The third gap of the optical superlattice 12 cos 6x + 12 cos 10x

An atom on the infinite line has H = −d²/dx² + V with V = 12 cos 6x + 12 cos 10x, of period π, in recoil units. Bound the gap between bands 3 and 4.

Bounds are rounded outwards (lower ones down, upper ones up). Percentages, and bounds on the gap for this V, come from the printed numbers.

V is even, so by Floquet theory gap n lies between the levels aₙ and bₙ that grow out of cos nx and sin nx. Here they are a₃ and b₃, of antiperiod π. Adding the amplitudes gives V ≥ v = −24.

a₃ is the second level among cos x, cos 3x, cos 5x, …, where
V cos x = 6 cos 5x + 6 cos 7x + 6 cos 9x + 6 cos 11x
V cos 3x = 6 cos 3x + 6 cos 7x + 6 cos 9x + 6 cos 13x
V cos 5x = 6 cos x + 6 cos 5x + 6 cos 11x + 6 cos 15x
V cos 7x = 6 cos x + 6 cos 3x + 6 cos 13x + 6 cos 17x
Twice the mean of f(H − E)g, for f and g up to cos 7x, is the matrix

  [1 − E, 0, 6, 6]
  [0, 15 − E, 0, 6]
  [6, 0, 31 − E, 0]
  [6, 6, 0, 49 − E]

At E = 14.1 its pivots in Gaussian elimination (exact in sign) are −13.1, 0.900, 19.6 and −2.74. As two are negative, min–max gives a₃ < 14.1. On the omitted waves H − E ≥ q² + v − E, where q ≥ 9 is the wave number. So the Schur complement is at least the matrix minus Σ uuᵀ/(q² + v − E), with u each wave's column of couplings. For the lower bound take E = 13.1:

omitted | u | denominator
cos 9x | (6, 6, 0, 0) | 81 − 24 − 13.1 = 43.9
cos 11x | (6, 0, 6, 0) | 121 − 24 − 13.1 = 83.9
cos 13x | (0, 6, 0, 6) | 169 − 24 − 13.1 = 131.9
cos 15x | (0, 0, 6, 0) | 225 − 24 − 13.1 = 187.9
cos 17x | (0, 0, 0, 6) | 289 − 24 − 13.1 = 251.9

The entries that change are
(1, 1): −12.1 − 36/43.9 − 36/83.9 ≈ −13.349
(1, 2): 0 − 36/43.9 ≈ −0.820
(1, 3): 6 − 36/83.9 ≈ 5.571
(2, 2): 1.9 − 36/43.9 − 36/131.9 ≈ 0.807
(2, 4): 6 − 36/131.9 ≈ 5.727
(3, 3): 17.9 − 36/83.9 − 36/187.9 ≈ 17.279
(4, 4): 35.9 − 36/131.9 − 36/251.9 ≈ 35.484

The pivots become −13.3, 0.857, 19.5 and 3.58. As only one is negative, a₃ ≥ 13.1.

b₃ is the second level among sin x, sin 3x, sin 5x, …, where
V sin x = −6 sin 5x + 6 sin 7x − 6 sin 9x + 6 sin 11x
V sin 3x = −6 sin 3x − 6 sin 7x + 6 sin 9x + 6 sin 13x
V sin 5x = −6 sin x − 6 sin 5x + 6 sin 11x + 6 sin 15x
V sin 7x = 6 sin x − 6 sin 3x + 6 sin 13x + 6 sin 17x
Up to sin 7x the matrix is

  [1 − E, 0, −6, 6]
  [0, 3 − E, 0, −6]
  [−6, 0, 19 − E, 0]
  [6, −6, 0, 49 − E]

At E = 2.4 its pivots are −1.40, 0.600, 42.3 and −3.31. As two are negative, b₃ < 2.4. For the lower bound take E = 1.6:

omitted | u | denominator
sin 9x | (−6, 6, 0, 0) | 81 − 24 − 1.6 = 55.4
sin 11x | (6, 0, 6, 0) | 121 − 24 − 1.6 = 95.4
sin 13x | (0, 6, 0, 6) | 169 − 24 − 1.6 = 143.4
sin 15x | (0, 0, 6, 0) | 225 − 24 − 1.6 = 199.4
sin 17x | (0, 0, 0, 6) | 289 − 24 − 1.6 = 263.4

The entries that change are
(1, 1): −0.6 − 36/55.4 − 36/95.4 ≈ −1.627
(1, 2): 0 + 36/55.4 ≈ 0.650
(1, 3): −6 − 36/95.4 ≈ −6.377
(2, 2): 1.4 − 36/55.4 − 36/143.4 ≈ 0.499
(2, 4): −6 − 36/143.4 ≈ −6.251
(3, 3): 17.4 − 36/95.4 − 36/199.4 ≈ 16.842
(4, 4): 47.4 − 36/143.4 − 36/263.4 ≈ 47.012

The pivots become −1.63, 0.759, 33.3 and 9.62. As only one is negative, b₃ ≥ 1.6.

So 10.7 ≤ a₃ − b₃ ≤ 12.5. With other numbers of waves in each sector:

waves | b₃ | a₃ | uncertainty/gap | time
2 | [0.6, 3.1] | [0, 16] | 160% | 2 ms
3 | [1.4, 3.1] | [11.9, 15.1] | 42% | 2 ms
4 | [1.69, 2.37] | [13.17, 14.04] | 13% | 2 ms
5 | [1.78, 2.12] | [13.40, 13.60] | 4.7% | 2 ms
6 | [1.79, 2.08] | [13.40, 13.60] | 4.2% | 2 ms
7 | [1.8356, 1.8378] | [13.4305, 13.4354] | 0.061% | 2 ms
8 | [1.8356, 1.8376] | [13.4305, 13.4349] | 0.055% | 2 ms
9 | [1.8357, 1.8368] | [13.4308, 13.4323] | 0.022% | 2 ms
10 | [1.83579, 1.83594] | [13.430926, 13.430993] | 0.0019% | 2 ms
11 | [1.83579, 1.83591] | [13.430926, 13.430991] | 0.0016% | 2 ms
12 | [1.83580377, 1.83580406] | [13.4309296, 13.4309311] | 1.5×10⁻⁵% | 2 ms

The gap therefore lies in [11.59512554, 11.59512733].

Perturbatively, a₃ − b₃ is about twice the amplitude for scattering from wave number −3 to 3. Keeping only forward steps:
−3 → 3: 6
Twice that is about 12.0, which is 1.03 times the true value.

Changing one amplitude:

amplitude of cos 10x | a₃ − b₃
−12 | [11.4, 11.5]
0 | [11.9, 12.0]
6 | [11.8, 11.9]
12 | [11.5, 11.6]
24 | [11.0, 11.1]
36 | [10.6, 10.7]